Ground-state conditions that use the Hamiltonian: 7 electrons in 6 orbitals of the radical [CH]=C1CO1 with its C1–C2 bond stretched to 2.00 Å

The radical C₃H₃O (SMILES [CH]=C1CO1, with its heavy atoms numbered from the left), with its C1–C2 bond stretched from 1.26 to 2.00 Å. Bond lengths in Å: C1–H5 1.06. We keep 7 electrons in 6 localized ROHF/6-31G* orbitals of the doublet, and freeze the other 22. Filled in the mean field: 1 = σ(C1–H5), 2 = p(O), 3 = π(C1–C2). Half filled: 4 = sp(C1). Empty: 5 = π*(C1–C2), 6 = σ*(C1–H5).

H = Σ h_pq E_pq + ½ Σ (pq|rs)(E_pq E_rs − δ_qr E_ps), where E_pq = a_p†a_q + b_p†b_q, and a and b annihilate up and down electrons. Our bounds are for this finite model, defined by these rounded integrals, with h_pq = h_qp, (pq|rs) = (qp|rs) = (rs|pq) and all others zero. Repulsion integrals under 4 were replaced by their mean field. All energies are in millihartree.
h11 = −2999, h22 = −2169, h33 = −2352, h44 = −2488, h55 = −1942, h66 = −1962, h14 = −44, h16 = −276, h23 = 9, h25 = 23, h35 = −231, h46 = 66
(11|11) = 677, (11|22) = 146, (11|33) = 434, (11|44) = 455, (11|55) = 264, (11|66) = 633, (22|22) = 702, (22|33) = 200, (22|44) = 185, (22|55) = 371, (22|66) = 144, (33|33) = 444, (33|44) = 438, (33|55) = 335, (33|66) = 407, (44|44) = 575, (44|55) = 310, (44|66) = 438, (55|55) = 496, (55|66) = 254, (66|66) = 651
(13|13) = 52, (14|14) = 52, (15|15) = 15, (16|16) = 135, (23|23) = 6, (25|25) = 60, (34|34) = 34, (35|35) = 93, (36|36) = 20, (45|45) = 16, (46|46) = 40, (56|56) = 7
(11|14) = −48, (11|16) = 40, (11|23) = −17, (11|25) = −27, (11|35) = 119, (11|46) = 22, (22|14) = 7, (22|16) = 13, (22|23) = −6, (22|25) = 113, (22|35) = −75, (22|46) = −12, (33|14) = 21, (33|16) = 81, (33|23) = −7, (33|25) = −36, (33|35) = 75, (33|46) = −26, (44|14) = 58, (44|16) = 69, (44|23) = −11, (44|25) = −31, (44|35) = 90, (44|46) = −41, (55|14) = 13, (55|16) = 40, (55|23) = 22, (55|25) = −44, (55|35) = −77, (55|46) = −22, (66|14) = −54, (66|16) = −6, (66|23) = −15, (66|25) = −25, (66|35) = 106, (66|46) = 29
(12|13) = −5, (13|15) = 27, (13|34) = 23, (13|36) = 26, (13|45) = 14, (13|56) = 16, (14|16) = 27, (14|35) = 7, (14|46) = −13, (15|34) = 12, (15|36) = 14, (15|45) = 8, (15|56) = 9, (16|23) = −4, (16|25) = −6, (16|35) = 32, (16|46) = −46, (23|25) = −13, (23|35) = −19, (25|35) = 9, (34|36) = 7, (34|45) = 16, (34|56) = 5, (36|45) = 4, (36|56) = 11

We want to raise a lower bound on the energy E of the lowest doublet by using that it is an eigenstate, and not just any state. The variational 2-RDM (two-electron reduced density matrix) lower bound, or bootstrap, is a semidefinite program. Its unknowns are the one- and two-body moments (expectation values), and it minimizes ⟨H⟩ under conditions that the true state meets. The moments that it finds, the minimizer, need not be those of any state. They can be taken real, and averaged over spin rotations and the changes of orbitals' signs that leave H unchanged. For an open shell, averaging over rotations makes the program smaller but the bound weaker. They obey the sum rules ⟨N⟩ = 7, ⟨E_pq N⟩ = 7⟨E_pq⟩ and ⟨S²⟩ = ¾. The usual conditions are ⟨O†O⟩ ≥ 0 for every O that removes two electrons (the P condition), adds two (Q) or moves one (G), and each splits into a singlet and a triplet block by the spin of O. We first tried the removal and attachment conditions below on top of P, Q and G, with thresholds just under the exact ones, but together they closed under 1% of the gap. So, to give them more to do, we start with Q alone. At each step we try further conditions, going on to larger ones, up to a limit, if none gains much. We shortlist them by their results, and from that list keep the cheapest that gains at least three quarters as much as the best.

For orbital 1, say, α1 = a1†a1, β1 = b1†b1, α1′ = 1 − α1, n1 = E11, m1 = 2 − n1, q1 = n1 − 1, S1 is its spin, and z1, s1 and d1 project on zero, single and double occupation. A configuration lists the number of electrons in each orbital. The upper bound comes from a trial state, here the lowest doublet eigenvector, at −10671.469. Its main configurations, with their weights rounded down, are 222100 89.5%, 221110 5.3%, 220120 3.9%, 022102 0.42%, 121111 0.20%, 202120 0.14%. Numbers are computed in floating point unless they are called proved. Proved bounds are rounded outwards. Unproved energies and gains can be off by 1 in their last digit, as we round them so that they add up. Working uses the printed numbers, an expectation value given without working uses the unrounded moments, and a 0 may be a small number rounded.

Erdahl's T1 condition is ⟨O†O + OO†⟩ ≥ 0 for any sum O of products of three annihilators. The three-body terms cancel.
If O takes the state into sectors whose energies are all at least E + Δ, then ⟨O†[H, O]⟩ ≥ Δ⟨O†O⟩. With O a combination of single annihilators (removal) or creators (attachment), this is a matrix condition on the two-body moments, as in the extended Koopmans theorem.

We need proved thresholds Δ. The trial state proves E ≤ −10671.469, and P, Q, G and all of T1 prove these bounds on the neighbouring sectors, all rounded outwards.
Removing an electron gives a singlet, at least −10380.628, or a triplet, at least −10433.526. So removal energies are at least −10433.526 − (−10671.469) ≥ 237.
Adding an electron gives a singlet, at least −10608.475, or a triplet, at least −10549.252. So attachment energies are at least −10608.475 − (−10671.469) ≥ 62.

Step 1. Q alone gives −12132.974, which leaves a gap of 1461.505. We show a few of the moments, rounded, in units of 10⁻³. We mostly pick ones that differ a lot from the trial state's, or that a test below depends on.
moment | meaning | trial state | minimizer
d6 | σ*(C1–H5) doubly occupied | 6 | −1491
m1 | holes in σ(C1–H5) | 14 | 7
q4 | excess electrons in sp(C1) | 0 | 997
s4 | sp(C1) singly occupied | 998 | 3
S5·S6 | spin correlation of π*(C1–C2) and σ*(C1–H5) | −1 | −1268
E53 | an electron from π(C1–C2) to π*(C1–C2) | −173 | 764
E61E53 | electrons from σ(C1–H5) to σ*(C1–H5) and from π(C1–C2) to π*(C1–C2) | −58 | −360
Against the trial state, the minimizer changes the terms of H that move no electrons by −1200.40. Among the others, it saves most on moving an electron from π(C1–C2) to π*(C1–C2) (−301.72).

The largest Δ at which each condition holds in the trial state is 269 for removal and 120 for attachment, and in the minimizer 108 and 484. That leaves out the eigenvectors of the right-hand side's matrix with eigenvalues under 0.0001.

At each step we search separately for broken removal and attachment inequalities, and reserve up to two numbered tests for them in this step, and up to one in each later step, even if other kinds of test promise more. To find the other numbered tests, we scan thousands of simple inequalities at the minimizer, and pick a few that it breaks, favouring short ones with a large estimated gain.

(1) This tests the energy of removing an electron from sp(C1), with O = b4. We write out the commutator's largest terms, with the moments as plain numbers, and add the others last.
⟨O†[H, O]⟩ = ⟨−209 q4n6 − 209 n6 − 78.5 − 78.5 q4 − 90 E53 − 90 E53q4 + 210.5 m3 + …⟩ = −209(−0.4961) − 209(−0.4906) − 78.5 − 78.5(0.9972) − 90(0.7644) − 90(0.761) + 210.5(0.2655) + 161.98 ≈ 130.02
⟨O†O⟩ = ⟨½ + ½ q4⟩ = 0.9986
With Δ = 237, ⟨O†[H, O]⟩ − Δ⟨O†O⟩ = 130.02 − 237(0.9986) ≈ −106.65, which is impossible. The trial state gives 118.18. Mixing in 106.65/224.83 ≈ 47% of the trial state would repair it, so alone it can close at most that much of the gap.

(2) This tests a diagonal element of T1 on σ(C1–H5) and σ*(C1–H5), with u = a1a6b6, writing (u,v) for ⟨u†v + vu†⟩.
(u,u) = ⟨α1α6β6 + α1′α6′β6′⟩ = ⟨½ m1 + d6 − ½ m1n6⟩ = ½(7) + (−1491) − ½(13) = −1494, which is impossible. The trial state gives 1.

Braces limit O to some orbitals. We can ask that a few orbitals have a positive reduced density matrix, with only the electron numbers and spins that the other orbitals can complete. Its higher moments are new unknowns, shared with any other condition on those orbitals.
A condition's cost is its number of Lagrange multipliers: one for an equation or inequality, and r(r + 1)/2 for each spin block with r rows, which makes 2034 for P, Q and G. Its least eigenvalue is that of its matrix at the current minimizer, in the moments' units, with a row for each distinct product of operators. Its gain is the rise in the bound when we add it and solve again. A density matrix has a row for each allowed state. Higher moments are chosen to make the least eigenvalue as large as possible, even where kept conditions share them.
To search for good orbitals for a type of condition, we estimate the gains of many choices, solve with up to three of the most promising, and list the best. Other candidates may just take the orbitals of a numbered test. In all we solve with 15 conditions, and list 11.
condition | cost | least eigenvalue | gain
(1) alone | 1 | – | 125.467
(2) alone | 1 | – | 311.888
T1 on {1,6} | 3 | −1496 | 620.539
attachment energies ≥ 62 | 21 | – | 0.000
removal energies ≥ 237 | 21 | – | 187.759
T1 on {1,4,6} | 37 | −1499 | 725.500
density matrix of {3,5,6} | 104 | −233 | 1136.498
triplet P | 120 | −251 | 656.661
singlet P | 231 | −1498 | 1261.604
triplet G | 666 | −1747 | 1236.985
singlet G | 666 | −3745 | 1318.682
We keep the density matrix of {3,5,6}, and the gap falls to 325.007.

Step 2.
moment | meaning | trial state | minimizer
m2 | holes in p(O) | 4 | 93
n5 | electrons in π*(C1–C2) | 141 | 1057
m1n6 | holes in σ(C1–H5) times electrons in σ*(C1–H5) | 24 | 471
S4·S6 | spin correlation of sp(C1) and σ*(C1–H5) | 0 | −574
E64 | an electron from sp(C1) to σ*(C1–H5) | 2 | −50

(3) This tests the energy of adding an electron to p(O) and π(C1–C2), with O = 3 a2† − a3†.
⟨O†[H, O]⟩ = ⟨1508.25 m2n5 − 2616 m2 + 670.5 m2n6 + 271.5 E52n6 + 949 E32n5 + 901.5 E32n6 + 849 m2q4 + …⟩ = 1508.25(0.1851) − 2616(0.0926) + 670.5(−0.1825) + 271.5(−0.4136) + 949(−0.1007) + 901.5(0.0964) + 849(0.0923) + 106.83 ≈ −21.19
⟨O†O⟩ = ⟨(9/2) m2 + ½ m3 + 3 E32⟩ = 0.3086
With Δ = 62, ⟨O†[H, O]⟩ − Δ⟨O†O⟩ = −21.19 − 62(0.3086) ≈ −40.32, which is impossible. The trial state gives 23.08. So alone it can close at most 40.32/63.4 ≈ 64% of the gap.

(4) An odd number of electrons in sp(C1) and σ*(C1–H5) leaves a net spin. With Y = 2 m1 + q4 − n6 and T = S4 + S6, Y + 2Tz is odd, so its square is at least 1, and averaging over rotations gives 3Y² + 4T² ≥ 3.
⟨Y²⟩ = ⟨1 + 4 m1 + n6 + 8 z1 − s4 + 2 d6 + 4 m1q4 − 4 m1n6 − 2 q4n6⟩ = 1000 + 4(259) + 0 + 8(2) − 879 + 2(0) + 4(−337) − 4(471) − 2(288) = −2635
⟨T²⟩ = ⟨¾ s4 + ¾ s6 + 2 S4·S6⟩ = ¾(879) + ¾(0) + 2(−574) ≈ −489
⟨3Y² + 4T² − 3⟩ = 3(−2635) + 4(−489) − 3000 = −12861, which is impossible. The trial state gives 108.

The stability condition is ⟨[O†, [H, O]]⟩ ≥ 0 for every combination O of the E_pq, which keeps N and S and so can't lower the energy.
We solve with 15 conditions, and list 11.
condition | cost | least eigenvalue | gain
(4) alone | 1 | – | 29.947
(3) alone | 1 | – | 1.365
removal energies ≥ 237 | 21 | – | 0.067
attachment energies ≥ 62 | 21 | – | 2.067
T1 on {1,4,6} | 37 | −1150 | 226.709
density matrix of {1,4,6} | 104 | −141 | 251.239
triplet P | 120 | −248 | 102.759
singlet P | 231 | −1097 | 245.851
singlet G | 666 | −1998 | 302.525
triplet G | 666 | −1295 | 248.547
stability condition | 666 | – | 1.121
The last addition has cut the gain of removal energies ≥ 237 from 187.759 to 0.067. We keep the density matrix of {1,4,6}, and the gap falls to 73.768.

Step 3.
moment | meaning | trial state | minimizer
m2 | holes in p(O) | 4 | 230
m2m3 | holes in p(O) times holes in π(C1–C2) | 0 | 295
S2·S3 | spin correlation of p(O) and π(C1–C2) | 0 | −221
S4·S5 | spin correlation of sp(C1) and π*(C1–C2) | −37 | 366
E53 | an electron from π(C1–C2) to π*(C1–C2) | −173 | −243

(5) This tests the energy of adding an electron to p(O) and π*(C1–C2), with O = 6 a2† + a5†.
⟨O†[H, O]⟩ = ⟨−11414 m2 + 6412 m2n5 − 3466.5 m2m3 − 2103 E52n5 + 3237 m2q4 − 731.5 E52n6 + 9737.5 E52m2 + …⟩ = −11414(0.2296) + 6412(0.3615) − 3466.5(0.2947) − 2103(0.4823) + 3237(0.2221) − 731.5(−0.7304) + 9737.5(0.0529) + 209.03 ≈ −361.2
⟨O†O⟩ = ⟨1 + 18 m2 − ½ n5 − 6 E52⟩ = 3.5216
With Δ = 62, ⟨O†[H, O]⟩ − Δ⟨O†O⟩ = −361.2 − 62(3.5216) ≈ −579.54, which is impossible. The trial state gives 99.18. So alone it can close at most 579.54/678.72 ≈ 85% of the gap.

(6) The spin of sp(C1) can couple to π*(C1–C2) only while that holds one electron, and S4·S5 is −¾ in a singlet and ¼ in a triplet. So S4·S5 ≤ ¼ s5.
⟨¼ s5 − S4·S5⟩ = ¼(167) − 366 ≈ −324, which is impossible. The trial state gives 52.

We solve with 14 conditions, and list 10.
condition | cost | least eigenvalue | gain
(6) alone | 1 | – | 7.603
(5) alone | 1 | – | 14.576
density matrix of {4,5} | 15 | −162 | 8.557
attachment energies ≥ 62 | 21 | – | 16.107
removal energies ≥ 237 | 21 | – | 0.042
T1 on {2,3,5} | 37 | −375 | 23.642
triplet P | 120 | −179 | 14.141
singlet P | 231 | −378 | 24.364
triplet G | 666 | −354 | 37.466
singlet G | 666 | −553 | 62.684
The last addition has raised the gain of attachment energies ≥ 62 from 2.067 to 16.107. We keep singlet G, and the gap falls to 11.084.

Step 4. The unit is now 10⁻⁴.
moment | meaning | trial state | minimizer
q4 | excess electrons in sp(C1) | 1 | 327
s4 | sp(C1) singly occupied | 9979 | 9626
S1·S3 | spin correlation of σ(C1–H5) and π(C1–C2) | −16 | −113
S1·S5 | spin correlation of σ(C1–H5) and π*(C1–C2) | −1 | −49
E53 | an electron from π(C1–C2) to π*(C1–C2) | −1726 | −1915
Against the trial state, the minimizer changes the terms of H that move no electrons by +16.96. Among the others, it saves most on moving an electron from π(C1–C2) to π*(C1–C2) (−8.18), then a pair from π(C1–C2) to π*(C1–C2) (−4.73), then two electrons from σ(C1–H5) and π(C1–C2) to π*(C1–C2) and σ*(C1–H5) (−4.07).

(7) W = 2 S1·S3 + S1·S5 vanishes unless σ(C1–H5) has an unpaired electron. If only orbital 3 has one too, W ≥ −3/2, and if only 5 has, W ≥ −¾. If both have, W is ¾ in the quartet and −¾ ± ½√3 in the doublets. So, rounding down, W ≥ −(13/8) s1.
⟨(13/8) s1 + 2 S1·S3 + S1·S5⟩ = (13/8)(40) + 2(−113) + (−49) = −210, which is impossible. The trial state gives 33.

We solve with 13 conditions, and list 9.
condition | cost | least eigenvalue | gain
removal energies ≥ 237 | 21 | – | 0.000
attachment energies ≥ 62 | 21 | – | 0.000
T1 on {2,3,5} | 37 | −105 | 1.815
density matrix of {3,4,5} | 104 | −28 | 3.058
density matrix of {1,3,5} | 104 | −4.1 | 0.968
triplet P | 120 | −56 | 0.080
(7) for every choice of orbitals | 120 | – | 0.514
singlet P | 231 | −339 | 2.323
triplet G | 666 | −192 | 3.534
We keep the density matrix of {3,4,5}, and the gap falls to 8.026.

Step 5.
moment | meaning | trial state | minimizer
q4 | excess electrons in sp(C1) | 1 | 188
s4 | sp(C1) singly occupied | 9979 | 9777
m3n6 | holes in π(C1–C2) times electrons in σ*(C1–H5) | 44 | 226
S1·S3 | spin correlation of σ(C1–H5) and π(C1–C2) | −16 | −93
E51E63 | electrons from σ(C1–H5) to π*(C1–C2) and from π(C1–C2) to σ*(C1–H5) | −242 | −1113

(8) The spin of σ(C1–H5) can't pair fully with π(C1–C2) and σ*(C1–H5) at once. They have spin j ≤ 1, and its product with a spin ½ is at least −(j + 1)/2. So S1·(S3 + S6) ≥ −s1.
⟨s1 + S1·S3 + S1·S6⟩ = 40 + (−93) + (−11) = −64, which is impossible. The trial state gives 18.6. So alone it can close at most 64/82.6 ≈ 77% of the gap.

(9) An odd number of electrons in σ(C1–H5), π(C1–C2) and σ*(C1–H5) leaves a net spin. With Y = m1 + m3 − n6 − 1 and T = S1 + S3 + S6, Y + 2Tz is odd, so 3Y² + 4T² ≥ 3.
⟨Y²⟩ = ⟨1 − m1 − m3 + 3 n6 + 2 z1 + 2 z3 + 2 d6 + 2 m1m3 − 2 m1n6 − 2 m3n6⟩ = 10000 − 181 − 1682 + 3(188) + 2(71) + 2(436) + 2(81) + 2(148) − 2(318) − 2(226) = 9085
⟨T²⟩ = ⟨¾ s1 + ¾ s3 + ¾ s6 + 2 S1·S3 + 2 S1·S6 + 2 S3·S6⟩ = ¾(40) + ¾(811) + ¾(26) + 2(−93) + 2(−11) + 2(−14) ≈ 422
⟨3Y² + 4T² − 3⟩ = 3(9085) + 4(422) − 30000 = −1057, which is impossible. The trial state gives 143.

T2 is like T1, but for products of a creator followed by two annihilators. Three sets in braces give the orbitals for each of O's three factors. Doublet or quartet limits O to that spin.
We solve with 27 conditions, and list 12. From a long list like this one we also drop some at random, but never the best of all.
condition | cost | least eigenvalue | gain
(8) alone | 1 | – | 0.455
attachment energies ≥ 62 | 21 | – | 0.000
removal energies ≥ 237 | 21 | – | 0.000
T1 on {2,3,5} | 37 | −63 | 1.293
density matrix of {1,3,6} | 104 | −3.3 | 1.811
triplet P | 120 | −35 | 0.092
T1 on {1,3,5,6} | 220 | −47 | 1.619
singlet P | 231 | −197 | 1.945
triplet G | 666 | −126 | 2.095
quartet T2 on {1,3,4,6}†{1,4,5,6}{3,4,5,6} | 820 | −120 | 2.734
density matrix of {1,3,4,6} | 846 | −2.7 | 4.069
T1 on {1,3,4,5,6} | 875 | −216 | 3.936
We keep the density matrix of {1,3,4,6}, and the gap falls to 3.957.

How much does the threshold matter? The least removal energy, from the sectors' lowest eigenvalues, is 238.8. We impose the removal condition with several thresholds, valid or not.
Δ | bound at the start | with our other additions
187 | −12052.308 | −10675.426
237 | −11945.215 | −10675.426
274 | −11863.190 | −10675.426
289 | −11829.747 | −10674.626
369 | −11648.628 | −10608.681
From Δ = 369 on, a result lies above the trial state's −10671.469. So a threshold that is only guessed can give a false bound.

T2′ extends T2 by letting each of its two squares add its own single annihilators, on any of the same orbitals, to O.
Our five additions cost 1824. Leaving out each addition in turn would lose 0.046, 0.000, 33.278, 3.106 and 4.069. So the density matrix of {1,4,6} could now be dropped. For comparison, P, Q and G leave 7.430 alone, or 0.413 with all of T2′.

For the member of the multiplet with Sz = S, which S₊ annihilates, instead of the average over rotations, P, Q and G alone would cost 5772 and leave an energy gap of 2.954.

For the conditions that we kept, the Lagrange multipliers write H as a constant plus terms with nonnegative expectation values (a sum-of-squares certificate, too long to print). Rounding them and the trial state, checking in exact arithmetic and rounding the result outwards proves −10675.427 ≤ E ≤ −10671.469.
Evaluating the certificate in the trial state shows where the remaining gap is, rounded so as to add up: 1.029 in Q, 0.298 in the density matrix of {3,5,6}, 0.019 in the density matrix of {1,4,6}, 1.747 in singlet G, 0.542 in the density matrix of {3,4,5} and 0.322 in the density matrix of {1,3,4,6}.